The transverse-field Ising model on a pentagonal prism with all its sides capped, at Γ = 3

With Pauli matrices on 15 sites, H = C − Γ Σ Xᵢ and C = Σ J ZᵢZⱼ over 35 bonds:
J = 1 on the path 1–2–…–5, the path 6–7–…–10, 1–5, 1–6, 1–11, 1–15, 2–7, 2–11, 2–12, 3–8, 3–12, 3–13, 4–9, 4–13, 4–14, 5–10, 5–14, 5–15, 6–10, 6–11, 6–15, 7–11, 7–12, 8–12, 8–13, 9–13, 9–14, 10–14, 10–15
Bound the lowest energy E₀.

Bounds are rounded outwards (lower ones down, upper ones up), and the values g(b) are rounded down before they are summed. Errors come from the printed bounds.

C is least, −13, in 160 configurations, such as {1,3,5,6,7,9} down, which frustrates 1–5, 1–6, 2–11, 2–12, 4–13, 4–14, 6–7, 8–12, 8–13, 10–14, 10–15. So −13 − 15×3 = −58 ≤ E₀ ≤ −45, the energy with every X = 1. Give each site half of its bonds' energy, of size at most ½Σ|J|. Xᵢ anticommutes with that, so E₀ ≥ −5×√(3² + 2²) − 10×√(3² + 2.5²) ≥ −57.080. That ignores frustration. Sharing out only 0.5C, and bounding the rest by C's minimum, E₀ ≥ −0.5×13 − 5×√(3² + 1²) − 10×√(3² + 1.25²) ≥ −54.812.

No off-diagonal element is positive, so E₀ ≥ min Hψ/ψ over configurations, for any ψ > 0 (Barta). Take ψ = r^(C/2) with r = 0.8743. If flipping site i raises C by 2bᵢ, then Hψ/ψ = Σ g(bᵢ) with g(b) = −b/2 − 3×0.8743ᵇ, which is at least −4.033 at b = 5, −3.753 at 4, −3.505 at 3, −3.294 at 2, −3.123 at 1, −3 at 0, −2.932 at −1, −2.925 at −2, −2.989 at −3, −3.135 at −4, −3.373 at −5. The worst configuration at 7 of the 21 values of C:
C | configurations | down spins of the worst | Hψ/ψ
−13 | 160 | {1,3,5,6,7,9} | 2g(5) + 2g(3) + 2g(2) + 6g(1) + 3g(0) ≥ −49.402
−11 | 720 | {2,4,5,6,8} | 3g(5) + 2g(3) + 3g(1) + 5g(0) + 2g(−1) ≥ −49.342
−9 | 1400 | {3,5,6,9,11} | 3g(5) + g(3) + g(2) + 3g(1) + 3g(0) + 3g(−1) + g(−2) ≥ −48.988
1 | 3960 | {2,4,8,11} | 2g(5) + g(3) + g(2) + 2g(1) + 2g(0) + 2g(−1) + g(−2) + 2g(−3) + g(−4) + g(−5) ≥ −48.386
7 | 1640 | {4,8,11} | 2g(5) + g(4) + g(0) + 3g(−1) + 2g(−2) + 4g(−3) + g(−4) + g(−5) ≥ −47.929
15 | 200 | {2,6} | 2g(5) + g(0) + 2g(−1) + 2g(−2) + 2g(−3) + 2g(−4) + 4g(−5) ≥ −48.52
35 | 2 | {} | 5g(−4) + 10g(−5) ≥ −49.405
The other 14 values of C give at least −49.07, so Barta's bound is E₀ ≥ −49.405.

The eigenvector certifies −47.38578 ≤ E₀ ≤ −47.38577. It has mean X ≈ 0.95, and weight ≈ 0.031 on the 160 minima of C. Optimized Barta and Rayleigh bounds, with sizes counted after symmetry, and errors from that upper end relative to the 2.38577 that it gains below −45:
  log ψ ∝ C (1 parameter): −49.399 (84%) and −47.343 (1.8%)
  a weight per bond (3 parameters): −49.265 (79%) and −47.349 (1.5%)
  + ZᵢZⱼ at distance 2 (7 parameters, 0.1 s): −47.729 (14%) and −47.3845 (0.053%)
  + all ZᵢZⱼ (10 parameters, 0.1 s): −47.639 (11%) and −47.38532 (0.019%)
  + any function of each bᵢ (15 parameters, 0.2 s): −47.460 (3.1%) and −47.38571 (<0.01%)
Minimizing ⟨H⟩ subject only to ⟨O†O⟩ ≥ 0 needs no enumeration. It gives −47.478 (3.9%; 32 moments) with O spanned by 1 and single Paulis, −47.478 (3.9%; 87 moments) with bond ZZ too and −47.3891 (0.14%; 690 moments, 3 s) with all bond strings.

The two simple lower bounds at other fields, each retuned, with wC shared out among the sites and the rest bounded by C's minimum:
Γ | w | anticommutation ≥ | r | Barta ≥ | E₀ ≤
0.25 | 0.05 | −16.50 | 0.58 | −14.92 | −14.06
1 | 0.15 | −26.96 | 0.75 | −22.95 | −20.72
10 | 1 | −154.07 | 0.9543 | −151.72 | −150.81